Density-matrix bounds for the 2-fluoroallyl radical (C₃H₄F) as it twists about C1–C2, (5e, 5o)

The model geometry is planar C2v, with these bond lengths in Å: C1–C2, C2–C3 1.38; C2–F 1.34; C1–H1, C3–H4 1.09; C1–H2, C3–H3 1.08. Angles: C3–C2–C1 126°, H1–C1–C2 121°, H2–C1–C2 120°. Dihedral: C3–C2–C1–H1 180°. From there the two halves turn rigidly about C1–C2, until the dihedral H1–C1–C2–F is θ = 0°, 20°, 40°, 55°, 70°, 80° and 90°. At each point H is the Coulomb Hamiltonian of 5 electrons in the 5 natural orbitals of a doublet CASSCF/6-31G solution, with 13 inner orbitals kept full. This finite model is defined by its integrals in double precision, and its lower bounds say nothing about the continuum.

Orbitals at 0° (main atomic weights):
1: σ(C1–C2); C1 2p 38%, C2 2p 34%
2: π(C–C); C2 2p 46%, C1 2p 30%
3: nonbonding π; C3 2p 57%, C1 2p 42%
4: π*(C–C); C2 2p 50%, C1 2p 28%
5: σ*(C1–C2); C1 2p 28%, C2 2s 25%, C2 2p 22%

E(θ) is H's lowest doublet eigenvalue, in millihartree (mEh) from −215.226 hartree. The correlation energy will mean its depth below Φ, the high-spin determinant of these orbitals with most weight in that state. How do the lower bounds hold up along this path, and what do they prove about its shape?

Energy bounds are rounded outwards (lower ones down, upper ones up). The gaps and percentages that follow come from the printed numbers.

⟨H⟩ is linear in the one- and two-electron density matrices (the moments), so its minimum under conditions that every state obeys is a lower bound, here certified in interval arithmetic. The minimizing moments are called the optimum. With annihilators a, occupations n = a†a and their total N, ⟨B†B⟩ ≥ 0 for any linear combination B of monomials aa (D), a†a† (Q) or a†a (G). For aaa (T1) or a†aa (T2), the three-electron terms cancel in ⟨B†B + BB†⟩ ≥ 0. With S_z = S = 1/2, the sum rules are ⟨X(N↑ − 3)⟩ = ⟨X(N↓ − 2)⟩ = ⟨XS₊⟩ = 0 for X = 1 or a†a.

Full CI gives the trial state Ψ, which is numerically exact, so the gaps below are the lower bounds' own slack.
θ | natural occupations | weight of Φ | correlation energy | E ≤
0° | 1.98 1.90 1.00 0.10 0.02 | 0.92 | 69.7 | −69.312
20° | 1.98 1.90 1.00 0.10 0.02 | 0.91 | 70.0 | −63.848
40° | 1.98 1.89 1.00 0.11 0.02 | 0.91 | 67.1 | −49.890
55° | 1.98 1.89 1.00 0.11 0.02 | 0.92 | 57.9 | −38.842
70° | 1.99 1.89 1.00 0.11 0.01 | 0.94 | 51.2 | −32.034
80° | 1.99 1.89 1.00 0.11 0.01 | 0.94 | 50.1 | −30.015
90° | 1.99 1.89 1.00 0.11 0.01 | 0.94 | 49.9 | −29.418

Lower bounds, with each gap as a share of the correlation energy:
θ | DQ | DQG | DQG+T1 | DQG+T1+T2
0° | −168.2 (142%) | −71.77 (3.5%) | −69.683 (0.53%) | −69.377 (0.093%)
20° | −159.6 (137%) | −66.36 (3.6%) | −64.197 (0.50%) | −63.911 (0.090%)
40° | −133.3 (124%) | −52.51 (3.9%) | −50.164 (0.41%) | −49.937 (0.070%)
55° | −103.7 (112%) | −41.35 (4.3%) | −39.036 (0.34%) | −38.868 (0.045%)
70° | −75.5 (85%) | −34.21 (4.3%) | −32.163 (0.25%) | −32.046 (0.023%)
80° | −64.5 (69%) | −31.974 (3.9%) | −30.125 (0.22%) | −30.023 (0.016%)
90° | −61.5 (64%) | −31.274 (3.7%) | −29.514 (0.19%) | −29.422 (0.0080%)
mean seconds | 0.09 | 0.2 | 0.3 | 1.7

Next is the DQG optimum, uncertified. An eigenvalue is the least value of a condition's mean square over B with coefficients of norm 1 (– if above −10⁻⁵).
θ | DQG gap | largest difference from Ψ's occupations | T1 eigenvalue | T2 eigenvalue | gap closed by T1
0° | 2.458 | 0.0052 | −0.0028 | −0.0043 | 85%
20° | 2.512 | 0.0052 | −0.0029 | −0.0044 | 86%
40° | 2.62 | 0.0050 | −0.0031 | −0.0048 | 90%
55° | 2.508 | 0.0047 | −0.0027 | −0.0040 | 92%
70° | 2.176 | 0.0032 | −0.0022 | −0.0034 | 94%
80° | 1.959 | 0.0023 | −0.0021 | −0.0033 | 94%
90° | 1.856 | 0.0020 | −0.0021 | −0.0034 | 95%

At 0°, Ψ has the leading weights |22100⟩ 0.917, |21110⟩ 0.051, |20120⟩ 0.018 (digits are occupations of that point's natural orbitals, in order). The DQG optimum violates T2, for example on orbitals 1 [σ(C1–C2)], 2 [π(C–C)], 4 [π*(C–C)] and 5 [σ*(C1–C2)]. Take B₁ = a†₄↓a₅↑a₂↑ and B₂ = a†₅↓a₅↑a₁↑ (braces are anticommutators).
rounded mean of | Ψ | DQG
{B₁†, B₁} = n₂↑(1−n₄↓)n₅↑ + (1−n₂↑)n₄↓(1−n₅↑) = n₄↓ − n₂↑n₄↓ + n₂↑n₅↑ − n₄↓n₅↑ | 0.0236 | 0.0244
{B₂†, B₂} = n₁↑n₅↑(1−n₅↓) + (1−n₁↑)(1−n₅↑)n₅↓ | 0.0014 | 0.0004
{B₁†, B₂} = −[n₅↑ + (1−n₅↑)]a†₂↑a†₅↓a₄↓a₁↑ = −a†₂↑a†₅↓a₄↓a₁↑ | 0.0043 | 0.0059
In the last column the cross term's size exceeds the Cauchy–Schwarz limit √(0.0244×0.0004) = 0.0031. For B = B₁ − 3B₂, ⟨B†B + BB†⟩ = 0.0244 + 9×0.0004 − 6×0.0059 = −0.0074, against 0.0104 in Ψ. Alone, this 2×2 block gives E ≥ −71.71, closing 2.4% of the gap.

That optimum also violates T1, for example on orbitals 1 [σ(C1–C2)], 2 [π(C–C)] and 5 [σ*(C1–C2)]. Take B₁ = a₅↑a₂↓a₁↓ and B₂ = a₅↓a₂↑a₁↓.
rounded mean of | Ψ | DQG
{B₁†, B₁} = n₁↓n₂↓n₅↑ + (1−n₁↓)(1−n₂↓)(1−n₅↑) = 1 − n₁↓ − n₂↓ − n₅↑ + n₁↓n₂↓ + n₁↓n₅↑ + n₂↓n₅↑ | 0.0019 | 0.0013
{B₂†, B₂} = n₁↓n₂↑n₅↓ + (1−n₁↓)(1−n₂↑)(1−n₅↓) | 0.0010 | 0.0003
{B₁†, B₂} = [n₁↓ + (1−n₁↓)]a†₂↓a†₅↑a₅↓a₂↑ = a†₂↓a†₅↑a₅↓a₂↑ | 0.0011 | 0.0017
In the last column the cross term's size exceeds the Cauchy–Schwarz limit √(0.0013×0.0003) = 0.0006. For B = B₁ − B₂, ⟨B†B + BB†⟩ = 0.0013 + 0.0003 − 2×0.0017 = −0.0018, against 0.0007 in Ψ. Alone, this 2×2 block gives E ≥ −71.74, closing 1.2% of the gap.

At 40°, where the DQG gap is largest in mEh, Ψ has the leading weights |22100⟩ 0.910, |21110⟩ 0.053, |20120⟩ 0.023. The DQG optimum violates T2, for example on orbitals 1 [σ(C1–C2)], 3 [nonbonding] and 5 [σ*(C1–C2)]. Take B₁ = a†₃↓a₅↑a₃↑ and B₂ = a†₅↓a₅↑a₁↑.
rounded mean of | Ψ | DQG
{B₁†, B₁} = n₃↑(1−n₃↓)n₅↑ + (1−n₃↑)n₃↓(1−n₅↑) = n₃↓ − n₃↑n₃↓ + n₃↑n₅↑ − n₃↓n₅↑ | 0.0420 | 0.0424
{B₂†, B₂} = n₁↑n₅↑(1−n₅↓) + (1−n₁↑)(1−n₅↑)n₅↓ | 0.0016 | 0.0003
{B₁†, B₂} = −[n₅↑ + (1−n₅↑)]a†₃↑a†₅↓a₃↓a₁↑ = −a†₃↑a†₅↓a₃↓a₁↑ | 0.0061 | 0.0073
In the last column the cross term's size exceeds the Cauchy–Schwarz limit √(0.0424×0.0003) = 0.0036. For B = B₁ − 4B₂, ⟨B†B + BB†⟩ = 0.0424 + 16×0.0003 − 8×0.0073 = −0.0112, against 0.0188 in Ψ. Alone, this 2×2 block gives E ≥ −52.44, closing 2.7% of the gap.

That optimum also violates T1, for example on orbitals 1 [σ(C1–C2)], 3 [nonbonding] and 5 [σ*(C1–C2)]. Take B₁ = a₅↓a₅↑a₃↑ and B₂ = a₅↑a₃↓a₁↑.
rounded mean of | Ψ | DQG
{B₁†, B₁} = n₃↑n₅↑n₅↓ + (1−n₃↑)(1−n₅↑)(1−n₅↓) = 1 − n₃↑ − n₅↑ − n₅↓ + n₃↑n₅↑ + n₃↑n₅↓ + n₅↑n₅↓ | 0.0409 | 0.0424
{B₂†, B₂} = n₁↑n₃↓n₅↑ + (1−n₁↑)(1−n₃↓)(1−n₅↑) | 0.0014 | 0.0005
{B₁†, B₂} = −[n₅↑ + (1−n₅↑)]a†₃↑a†₅↓a₃↓a₁↑ = −a†₃↑a†₅↓a₃↓a₁↑ | 0.0061 | 0.0073
In the last column the cross term's size exceeds the Cauchy–Schwarz limit √(0.0424×0.0005) = 0.0046. For B = B₁ − 4B₂, ⟨B†B + BB†⟩ = 0.0424 + 16×0.0005 − 8×0.0073 = −0.0080, against 0.0145 in Ψ. Alone, this 2×2 block gives E ≥ −52.48, closing 1.1% of the gap.

At 90°, Ψ has the leading weights |22100⟩ 0.940, |20120⟩ 0.052, |02102⟩ 0.0047. The DQG optimum violates T1, for example on orbitals 1 [σ(C1–C2)], 4 [π*(C2–C3)] and 5 [σ*(C1–C2)]. Take B₁ = a₅↑a₄↓a₄↑ and B₂ = a₅↑a₁↓a₁↑.
rounded mean of | Ψ | DQG
{B₁†, B₁} = n₄↑n₄↓n₅↑ + (1−n₄↑)(1−n₄↓)(1−n₅↑) = 1 − n₄↑ − n₄↓ − n₅↑ + n₄↑n₄↓ + n₄↑n₅↑ + n₄↓n₅↑ | 0.9404 | 0.9421
{B₂†, B₂} = n₁↑n₁↓n₅↑ + (1−n₁↑)(1−n₁↓)(1−n₅↑) | 0.0002 | −0.0001
{B₁†, B₂} = [n₅↑ + (1−n₅↑)]a†₄↑a†₄↓a₁↓a₁↑ = a†₄↑a†₄↓a₁↓a₁↑ | −0.0120 | −0.0255
The last column's −0.0001 for B₂ is already impossible, and the cross term makes it worse. For B = B₁ + 23B₂, ⟨B†B + BB†⟩ = 0.9421 − 529×0.0001 − 46×0.0255 = −0.2838, against 0.4942 in Ψ. Alone, this 2×2 block, the better of two tried, gives E ≥ −31.105, closing 9.1% of the gap.

One point's lower bound and another's upper bound enclose E(90°) − E(0°), which the trial energies put at 39.894.
conditions | at least | at most | width over that
DQG | −31.274 − (−69.312) = 38.038 | −29.418 − (−71.77) = 42.352 | 11%
DQG+T1 | −29.514 − (−69.312) = 39.798 | −29.418 − (−69.683) = 40.265 | 1.2%
DQG+T1+T2 | −29.422 − (−69.312) = 39.89 | −29.418 − (−69.377) = 39.959 | 0.17%
DQG proves that 0° is the lowest of these points in this orbital space, whereas DQ cannot rule out 20°, 40°, 55° or 70°.